The order of the low levels of LiHe₂⁵⁺ (line with spacings R and 2R, R = 1 bohr)

Two electrons move in the continuum around fixed nuclei: He(1), He(2) and Li lie on a line in that order, with spacings R and 2R, where R = 1. In atomic units Ĥ = h₁ + h₂ + 1/r₁₂, with h = −∇²/2 − 2/r_He(1) − 2/r_He(2) − 3/r_Li. Energies omit the nuclear repulsion, 4/1 + 6/2 + 6/3 = 9. The point group is C∞v, of whose rotations about the z axis only multiples of 45° are used to sort the states. Levels are numbered 1¹Σ⁺, 2¹Σ⁺, … in each sector. How much of their order can be proved?

Bounds are rounded outwards (lower ones down, upper ones up). Gaps come from the printed numbers.

The states of h below −1.58 are counted by the eigenvalues above 1 of its Birman–Schwinger kernel. Expanding that in 1518 Sturmians, with a bound on the rest, shows that eigenvalue number 18 is at most 0.974, so there are only 17: 7×σ + 4×π + δ. Gaussian orbitals |i⟩ approximate those, and 5×σ + 3×π + δ more allow for correlation. Bounds on their residuals prove h ≥ Σ eᵢ|i⟩⟨i| − 1.58(1 − P), where P projects on all 30. These are the main ones used below, with their radius about the centre of charge, their mean inverse distance from each kind of centre (which shows where they sit) and their e:

orbital | √⟨r²⟩ | ⟨1/r_He(1)⟩ | ⟨1/r_He(2)⟩ | ⟨1/r_Li⟩ | e
1σ | 1.49 | 0.35 | 0.54 | 2.92 | −6.199
2σ | 1.21 | 1.48 | 1.87 | 0.50 | −5.668
3σ | 1.48 | 1.57 | 1.25 | 0.52 | −3.990
1π | 1.63 | 0.61 | 0.77 | 0.55 | −2.993
4σ | 1.8 | 0.62 | 0.96 | 0.73 | −2.733

Without repulsion a configuration has its bare energy, the sum of its e. A state with an electron outside P is only known to lie above −6.199 − 1.58 = −7.779, a ceiling on every bound from these orbitals. Bazley's projection restores part of the repulsion: by Cauchy–Schwarz, 1/r₁₂ is at least the operator that is (Q r₁₂ Q)⁻¹ on a set Q of configurations and 0 elsewhere, so that replacement lowers every level. Here Q holds all 900 products, and the true Ĥ in the same space gives upper bounds (17 s). Each gap is relative to the level's distance below the one-electron ion at −6.191.

level | leading configuration (uncertified) | its bare energy | lower | upper | gap
1¹Σ⁺ | 1σ 2σ 87% | −6.199 − 5.668 = −11.867 | −11.454 | −11.437 | 0.32%
1³Σ⁺ | 1σ 2σ over 99% | −6.199 − 5.668 = −11.867 | −11.430 | −11.416 | 0.27%
2¹Σ⁺ | (1σ)² 85% | −6.199 − 6.199 = −12.398 | −10.810 | −10.643 | 3.8%
3¹Σ⁺ | (2σ)² 96% | −5.668 − 5.668 = −11.336 | −10.191 | −10.112 | 2.0%
2³Σ⁺ | 1σ 3σ 98% | −6.199 − 3.990 = −10.189 | −9.727 | −9.710 | 0.48%
4¹Σ⁺ | 1σ 3σ 93% | −6.199 − 3.990 = −10.189 | −9.681 | −9.647 | 0.98%
3³Σ⁺ | 2σ 3σ 98% | −5.668 − 3.990 = −9.658 | −8.921 | −8.899 | 0.81%
1³Π | 1σ 1π 93% | −6.199 − 2.993 = −9.192 | −8.713 | −8.699 | 0.56%
1¹Π | 1σ 1π 90% | −6.199 − 2.993 = −9.192 | −8.702 | −8.687 | 0.60%
5¹Σ⁺ | 2σ 3σ 89% | −5.668 − 3.990 = −9.658 | −8.573 | −8.490 | 3.6%
4³Σ⁺ | 1σ 4σ 89% | −6.199 − 2.733 = −8.932 | −8.400 | −8.379 | 0.96%

The same calculation puts every other level at −8.351 or above, so exactly 5·1 + 1·2 + 4·3 + 1·6 = 25 states lie lower, counting each level's spin and spatial degeneracy. The proved order is 1¹Σ⁺ < 1³Σ⁺ < 2¹Σ⁺ < 3¹Σ⁺ < 2³Σ⁺ < 4¹Σ⁺ < 3³Σ⁺ < {1³Π, 1¹Π} < 5¹Σ⁺ < 4³Σ⁺, with overlapping enclosures in braces. Repulsion puts 1³Σ⁺ below 2¹Σ⁺, although 1σ 2σ starts 0.531 above (1σ)².

Separate Temple–Lehmann bounds with correlated Gaussians narrow 1¹Σ⁺ to [−11.438514, −11.438329], 1³Σ⁺ to [−11.4173769, −11.4173410], 2¹Σ⁺ to [−10.65657, −10.65584], 3¹Σ⁺ to [−10.1209, −10.1190], 4¹Σ⁺ to [−9.6531, −9.6507] and 1³Π to [−8.70193, −8.70078].

Where one configuration makes up at least half of both a triplet and a singlet of the same symmetry, the best of these enclosures test Hund's rule. The means are those of the pure configuration in each spin:

configuration | levels | ⟨r₁₂⟩ | ⟨1/r₁₂⟩ | singlet − triplet | lower level
1σ 2σ | 1³Σ⁺, 1¹Σ⁺ | 2.42, 2.30 | 0.446, 0.543 | [−0.0211730, −0.0209521] | singlet
1σ 3σ | 2³Σ⁺, 4¹Σ⁺ | 2.47, 2.43 | 0.481, 0.548 | [0.0569, 0.0763] | triplet
2σ 3σ | 3³Σ⁺, 5¹Σ⁺ | 1.52, 1.07 | 0.775, 1.31 | [0.326, 0.431] | triplet
1σ 1π | 1³Π, 1¹Π | 2.20, 2.15 | 0.534, 0.578 | [−0.00122, 0.01493] | undecided